Weighted clusters for the transverse-field Ising antiferromagnet on the pendant-spin Union Jack lattice, J = (1, 1, 1, 1), h = 0.6

Spins 1/2 with Pauli matrices X, Y, Z sit on the infinite Union Jack lattice with one extra site hanging from every site. Its 2D cell has four sites (A, B, C, D), and A(1,0) is A shifted by (1,0) cells. Each cell's eight bonds form four symmetry classes:
class 1, J₁ = 1: A–A(1,0), A–A(0,1) (making a connected net)
class 2, J₂ = 1: A–B, A–B(1,0), A–B(0,−1), A–B(1,−1) (making a connected net)
class 3, J₃ = 1: A–C (to the pendant sites, making dimers)
class 4, J₄ = 1: B–D (to the pendant sites, making dimers)
H = Σ J ZᵢZⱼ − h Σ Xᵢ counts each bond once, with h = 0.6. Bound the ground-state energy per site, e.

Bounds are rounded outwards (lower ones down, upper ones up), and a tiny safety margin can shift even round values. Gaps and percentages come from the printed numbers.

Let z₁, z₂, z₃, z₄ be the means of ⟨ZZ⟩ over each class and x(A), x(B), x(C), x(D) those of ⟨X⟩ over each letter's sites. Then e = 0.5 z₁ + z₂ + 0.25 z₃ + 0.25 z₄ − 0.15 x(A) − 0.15 x(B) − 0.15 x(C) − 0.15 x(D). A site's X term anticommutes with its half of its bonds, of norm 4.5 at an A site, 2.5 at a B site, 0.5 at a C site and 0.5 at a D site. Their squares add, so e ≥ −(1/4)√(0.6² + 4.5²) − (1/4)√(0.6² + 2.5²) − (1/4)√(0.6² + 0.5²) − (1/4)√(0.6² + 0.5²) ≥ −2.1683.

Any state bounds e from above. These repeat a unit along the given cell vectors, perhaps with commuting or disjoint gates on top, so that interval arithmetic can evaluate them on the infinite lattice.
optimized unit | repeated by | e ≤
eight unentangled spins | (1,1) (1,−1) | −1.1484
eight spins with 16 commuting gates exp(−iθSᶻSᶻ), one a bond, in local axes | (1,1) (1,−1) | −1.1931
one 16-site cluster | (2,−2) (1,1) | −1.1927
one 16-site cluster joined by two 4-site gates | (2,−2) (1,1) | −1.1938

For Anderson's cluster bound, spread one cell's total couplings, 2 for z₁, 4 for z₂, 1 for z₃, 1 for z₄, −0.6 for x(A), −0.6 for x(B), −0.6 for x(C) and −0.6 for x(D), over the matching terms in a cluster, to make an operator W. Averaged over its symmetry copies, ⟨W⟩ = 4e in the ground state, so e ≥ λ/4 for its lowest eigenvalue λ. The weights can be tuned, and other terms added with weights that cancel over equivalent places, since neither changes that average. These are five of 19 clusters tried with tuned weights, each the best trade-off of bound and simplicity in its size range, except II, picked as a weaker contrast:
I, a class-2 bond with six of its ten neighbours: A, B, C, D, A(−1,0), A(0,1), B(1,0), B(0,−1)
II, a class-1 bond with four of its 14 neighbours and two further sites: A, A(1,0), B(1,0), B(1,−1), C, C(1,0), D(1,0), D(1,−1)
III, B with its five neighbours and four further sites: B, D, A, A(−1,0), A(0,1), A(−1,1), C, C(−1,0), C(0,1), C(−1,1)
IV, a class-2 bond with nine of its ten neighbours: A, B, C, D, A(−1,1), A(−1,0), A(0,1), B(1,0), B(0,−1), A(1,0), A(0,−1)
V, a triangle with ten of its 14 neighbours: A, B, A(0,1), B(1,0), D, A(−1,0), A(−1,1), A(1,0), A(1,1), B(0,1), B(0,−1), C, C(0,1)

The table has certified lower bounds on e, with the number of free weights in brackets. The gap is from a row's best bound to the best trial state's energy, relative to that energy's magnitude, 1.1938.
cluster | sites | bonds by class | equal weights | tuned weights | added pair terms | added three-site terms | gap | seconds
I | 8 | 2+7+1+1 | −1.3413 | −1.2082 (5) | −1.2064 (17) | −1.2044 (67) | 0.89% | 2
II | 8 | 1+4+2+2 | −1.2133 | none free | none free | none free | 1.6% | <0.1
III | 10 | 4+4+4+1 | −1.2056 | none free | none free | none free | 0.99% | 0.1
IV | 11 | 6+10+1+1 | −1.3469 | −1.2023 (11) | −1.1994 (55) | not run | 0.47% | 6
V | 13 | 7+12+2+1 | −1.2655 | −1.2000 (13) | −1.1986 (70) | not run | 0.40% | 58
On V, tuned weights close 91% of the gap from −1.2655 and added pair terms 2.0%.

Number the sites of III from 1 to 10. Equal weights put 0.5 for z₁ on 3–4, 3–5, 4–6, 5–6; 1 for z₂ on 1–3, 1–4, 1–5, 1–6; 0.25 for z₃ on 3–7, 4–8, 5–9, 6–10; 1 for z₄ on 1–2; −0.15 for x(A) on 3, 4, 5, 6; −0.6 for x(B) on 1; −0.15 for x(C) on 7, 8, 9, 10; −0.6 for x(D) on 2. Interval Cholesky factorization proves W ≥ −4.8224, so e ≥ −1.2056.

The best lower bound is the table's entry for V with added pair terms, whose certificate isn't printed. So −1.1986 ≤ e ≤ −1.1938, which is 0.0454 to 0.0502 below the unentangled state's −1.1484.
uncertified mean | optimum of cluster V | best trial state | difference × coefficient in e
z₁ | −0.8685 | −0.9664 | −0.0490
z₂ | −0.0574 | −0.0081 | 0.0493
z₃ | −0.8191 | −0.8416 | −0.0056
z₄ | −0.6626 | −0.6399 | 0.0057
x(A) | 0.2334 | 0.1571 | 0.0114
x(B) | 0.7165 | 0.7649 | −0.0073
x(C) | 0.5514 | 0.5240 | 0.0041
x(D) | 0.7418 | 0.7682 | −0.0040
The last column adds up to 0.0046, which differs from cluster V's gap of 0.0048 owing to rounding.

Retuning cluster IV, without added terms, at other values of h gives these bounds, beside some of its uncertified means:
h | e ≥ | x(A) | x(B) | x(C) | x(D)
0 | −1.0001 | 0.00 | 0.00 | 0.00 | 0.00
0.2 | −1.0276 | 0.15 | 0.32 | 0.24 | 0.34
0.4 | −1.1000 | 0.23 | 0.55 | 0.42 | 0.58
0.8 | −1.3246 | 0.34 | 0.77 | 0.67 | 0.82
1 | −1.4609 | 0.40 | 0.81 | 0.75 | 0.87
1.4 | −1.7630 | 0.53 | 0.86 | 0.86 | 0.93
Used as a trial state at another h, the original ground state has energy e + (−0.25 x(A) − 0.25 x(B) − 0.25 x(C) − 0.25 x(D))(h − 0.6), which can't be below that row's bound. Since e ≤ −1.1938, h = 0.8 gives 0.25 x(A) + 0.25 x(B) + 0.25 x(C) + 0.25 x(D) ≤ (−1.3246 + 1.1938)/(−0.2) ≤ 0.654 and h = 0.4 gives 0.25 x(A) + 0.25 x(B) + 0.25 x(C) + 0.25 x(D) ≥ (−1.1000 + 1.1938)/0.2 ≥ 0.469.